One electron on the bare nuclei of C₂H₂Cl₂O₂ (SMILES O=C(O)C(Cl)Cl)

The 8 nuclei of C₂H₂Cl₂O₂ are fixed by this idealized Z-matrix, in bohr and degrees:
O1
C2 O1 2.3
O3 C2 2.55 O1 119
C4 C2 2.85 O1 128 O3 180
Cl5 C4 3.35 C2 111 O1 −15
Cl6 C4 3.35 C2 109 O1 105
H7 O3 1.85 C2 104 O1 0
H8 C4 2.05 C2 110 O1 −135
One nonrelativistic electron in ℝ³ has H = −½Δ − Σ Zᵢ/rᵢ in atomic units. We enclose the deepest levels of this ion, C₂H₂Cl₂O₂⁶³⁺.

Bounds are rounded outwards (lower ones down, upper ones up). Percentages come from the printed numbers.

Near a nucleus Z, the other 7 attract by Φ + U₁ + U₂ + …, where the multipole Uₗ has the angular mean square (Mₗrˡ)²/(2l+1), so M₁ is the field. Its 1s level should be near e = −Z²/2 − Φ. Distances are shown rounded, but all sums use them unrounded.
Cl5: Φ = 8/5.66 + 6/5.12 + 8/7.41 + 6/3.35 + 17/5.45 + 1/8.59 + 1/4.45 ≈ 8.916, so e ≈ −153.416. The fields, 0.57 from Cl6, 0.53 from C4, 0.25 from O1, 0.23 from C2 and 3 more, combine to M₁ = 1.57; M₂ = 0.275 and M₃ = 0.055.
Cl6: Φ = 8/6.71 + 6/5.06 + 8/6.01 + 6/3.35 + 17/5.45 + 1/7.53 + 1/4.47 ≈ 8.977, so e ≈ −153.477. The fields, 0.57 from Cl5, 0.53 from C4, 0.23 from C2, 0.22 from O3 and 3 more, combine to M₁ = 1.57; M₂ = 0.275 and M₃ = 0.055.

Cutting space into disjoint balls and their exterior, with Neumann conditions, lowers every level. For a nucleus alone in a ball of radius d, the slopes of hydrogen's regular s and p solutions at Zd give floors, in units of Z²: Cl (d = 0.9) has its first two levels above −0.501×289 and −0.126×289; O (d = 0.6) has no level under −0.509×64; C (d = 0.7) has no level under −0.522×36; H (d = 0.5) has no level under −3.056. In Cl6's ball the others attract by at most Σ Z/(distance − 0.9) ≈ 8/5.81 + 6/4.16 + 8/5.11 + 6/2.45 + 17/4.55 + 1/6.63 + 1/3.57, which rounds up to 11.1. The exterior's potential is harmonic, so it is lowest on some ball's surface. For each ball, here are that attraction, the floors under its first two levels, and the floor under the potential on its surface.
ball | others | first | second | surface
O1 | 13.9 | −46.5 | – | −27.3
C2 | 20.6 | −39.4 | – | −29.2
O3 | 13.6 | −46.2 | – | −27.0
C4 | 20.7 | −39.5 | – | −29.3
Cl5 | 11.0 | −155.8 | −47.5 | −29.9
Cl6 | 11.1 | −155.9 | −47.6 | −30.0
H8 (the worst H) | 17.7 | −20.8 | – | −19.7
So at most 2 levels lie under ρ = −47.6, set by Cl6's second level, and the ground energy is at least −155.9, against −2048 for the united atom. The balls tried give no ρ a full hartree above the 1s levels of C and O, so those aren't enclosed.

With that count, Temple's lower bound lies about σ²/(−47.6 − e) under the energy of a trial function with variance σ². A plain 1s has σ² ≈ M₁²/Z² + 9M₂²/2Z⁴ + 45M₃²/Z⁶. The factor 1 + Σ Uₗ(1/(lZ²) + r/((l+1)Z)), over l ≤ L, cancels those multipoles and gains about 9M₁²/4Z⁴ + 15M₂²/2Z⁶ + 525M₃²/8Z⁸.
Cl5: σ² ≈ 1.57²/289 + 0.275²/18560 + 0.055²/536390 ≈ 0.0085, and with every remainder bounded it is at most 0.0086, costing 0.0086/106 = 8.1×10⁻⁵. Polarizing gains 6.6×10⁻⁵ + 2.3×10⁻⁸ + 2.8×10⁻¹¹, and leaves σ² ≤ 4.6×10⁻⁶, 3.9×10⁻⁸, 3.2×10⁻⁸ for L = 1, 2, 3.
Cl6: σ² ≈ 1.57²/289 + 0.275²/18560 + 0.055²/536390 ≈ 0.0085, and with every remainder bounded it is at most 0.0086, costing 0.0086/106 = 8.1×10⁻⁵. Polarizing gains 6.6×10⁻⁵ + 2.3×10⁻⁸ + 2.8×10⁻¹¹, and leaves σ² ≤ 4.6×10⁻⁶, 3.9×10⁻⁸, 3.2×10⁻⁸ for L = 1, 2, 3.

Lehmann's method treats the 2 functions together: if (H−λ)(H−ρ) is negative on the span of m of them, m levels lie between λ and ρ. Terms between sites are bounded by Cauchy–Schwarz. This and Ritz's upper bounds take 0.2 s of interval arithmetic. The table has each level's enclosure without polarization, its widths before rounding as L grows, and the best enclosure.
level | near | L=0 | widths at L=1, 2, 3 | best | width/Φ
1 | Cl6 | [−153.476901, −153.476819] | 4×10⁻⁸, 3×10⁻¹⁰, 3×10⁻¹⁰ | [−153.476885964, −153.476885962] | 2×10⁻⁸%
2 | Cl5 | [−153.416192, −153.416110] | 4×10⁻⁸, 3×10⁻¹⁰, 3×10⁻¹⁰ | [−153.416176852, −153.416176851] | 1×10⁻⁸%

The Cl levels spread over at least 0.0607, from Cl6 up to Cl5. To more digits Cl6's e is in [−153.4768196, −153.4768195], so level 1 lies between 6.63×10⁻⁵ and 6.65×10⁻⁵ below it. The balls' −155.9 was 1.6% too low.